Squares of differential operators for a position-dependent mass

(a) On the line, with p = −i d/dx, let H = px²p + p² + 4x² − x. Enclose E₀, the infimum of ⟨H⟩.
(b) As in (a), with H = px²p + p² + 4x² − 2x.
(c) As in (a), with H = px²p + p² + 4x² − 4x.

Bounds are rounded outwards (lower ones down, upper ones up). Gaps and percentages come from the rounded numbers as printed.

(a) H is real, so take ψ real. Products are reduced by parts: ∫fψψ′ = −½∫f′ψ².

The squares
  ‖xψ′‖² = ⟨px²p⟩
  ‖ψ′ + 2xψ − (1/4)ψ‖² = ⟨p² + 4x² − x − 31/16⟩
add up to ⟨H − 31/16⟩, so E₀ ≥ 31/16 > 1.93.

Mixing xψ′ into the squares does better:
  ‖xψ′ + (1/2)ψ‖² = ⟨px²p − 1/4⟩
  ‖ψ′ + 2xψ − (1/4)ψ‖² = ⟨p² + 4x² − x − 31/16⟩
These add up to ⟨H − 35/16⟩, so E₀ ≥ 35/16 > 2.18.

The state e^(−(x − 1/6)²) has ⟨px²p⟩ = 7/9, ⟨p²⟩ = 1, ⟨x²⟩ = 5/18 and ⟨x⟩ = 1/6, so E₀ ≤ 7/9 + 1 + 10/9 − 1/6 = 49/18 < 2.73.

So 2.18 ≤ E₀ ≤ 2.73, a gap of 25% of the height above the least value of H's Weyl symbol (2.20). Numerically (uncertified) E₀ ≈ 2.635. On the same scale the lower bounds 1.93 and 2.18 miss it by 32% and 21%, and the upper by 4.3%.

(b) The squares
  ‖xψ′‖² = ⟨px²p⟩
  ‖ψ′ + 2xψ − (1/2)ψ‖² = ⟨p² + 4x² − 2x − 7/4⟩
add up to ⟨H − 7/4⟩, so E₀ ≥ 7/4 = 1.75.

Mixing xψ′ into the squares does better:
  ‖xψ′ + (1/2)ψ‖² = ⟨px²p − 1/4⟩
  ‖ψ′ + 2xψ − (1/2)ψ‖² = ⟨p² + 4x² − 2x − 7/4⟩
These add up to ⟨H − 2⟩, so E₀ ≥ 2.

The state e^(−(x − 1/4)²) has ⟨px²p⟩ = 13/16, ⟨p²⟩ = 1, ⟨x²⟩ = 5/16 and ⟨x⟩ = 1/4, so E₀ ≤ 13/16 + 1 + 5/4 − 1/2 = 41/16 < 2.57.

So 2.00 ≤ E₀ ≤ 2.57, a gap of 26% of the height above the least value of H's Weyl symbol (2.23). Numerically (uncertified) E₀ ≈ 2.477. On the same scale the lower bounds 1.75 and 2.00 miss it by 33% and 21%, and the upper by 4.2%.

(c) The squares
  ‖xψ′‖² = ⟨px²p⟩
  ‖ψ′ + 2xψ − ψ‖² = ⟨p² + 4x² − 4x − 1⟩
add up to ⟨H − 1⟩, so E₀ ≥ 1.

Mixing xψ′ into the squares does better:
  ‖xψ′ + (4/5)xψ + (3/20)ψ‖² = ⟨px²p + (16/25)x² − (34/25)x − 51/400⟩
  ‖ψ′ + (9/5)xψ − (7/10)ψ‖² = ⟨p² + (81/25)x² − (63/25)x − 131/100⟩
  (3/25)‖xψ − (1/2)ψ‖² = ⟨(3/25)x² − (3/25)x + 3/100⟩
These add up to ⟨H − 563/400⟩, so E₀ ≥ 563/400 > 1.40.

The state e^(−(x − 1/2)²) has ⟨px²p⟩ = 1, ⟨p²⟩ = 1, ⟨x²⟩ = 1/2 and ⟨x⟩ = 1/2, so E₀ ≤ 1 + 1 + 2 − 2 = 2.

So 1.40 ≤ E₀ ≤ 2.00, a gap of 26% of the height above the least value of H's Weyl symbol (2.34). Numerically (uncertified) E₀ ≈ 1.839. On the same scale the lower bounds 1.00 and 1.40 miss it by 36% and 19%, and the upper by 6.9%.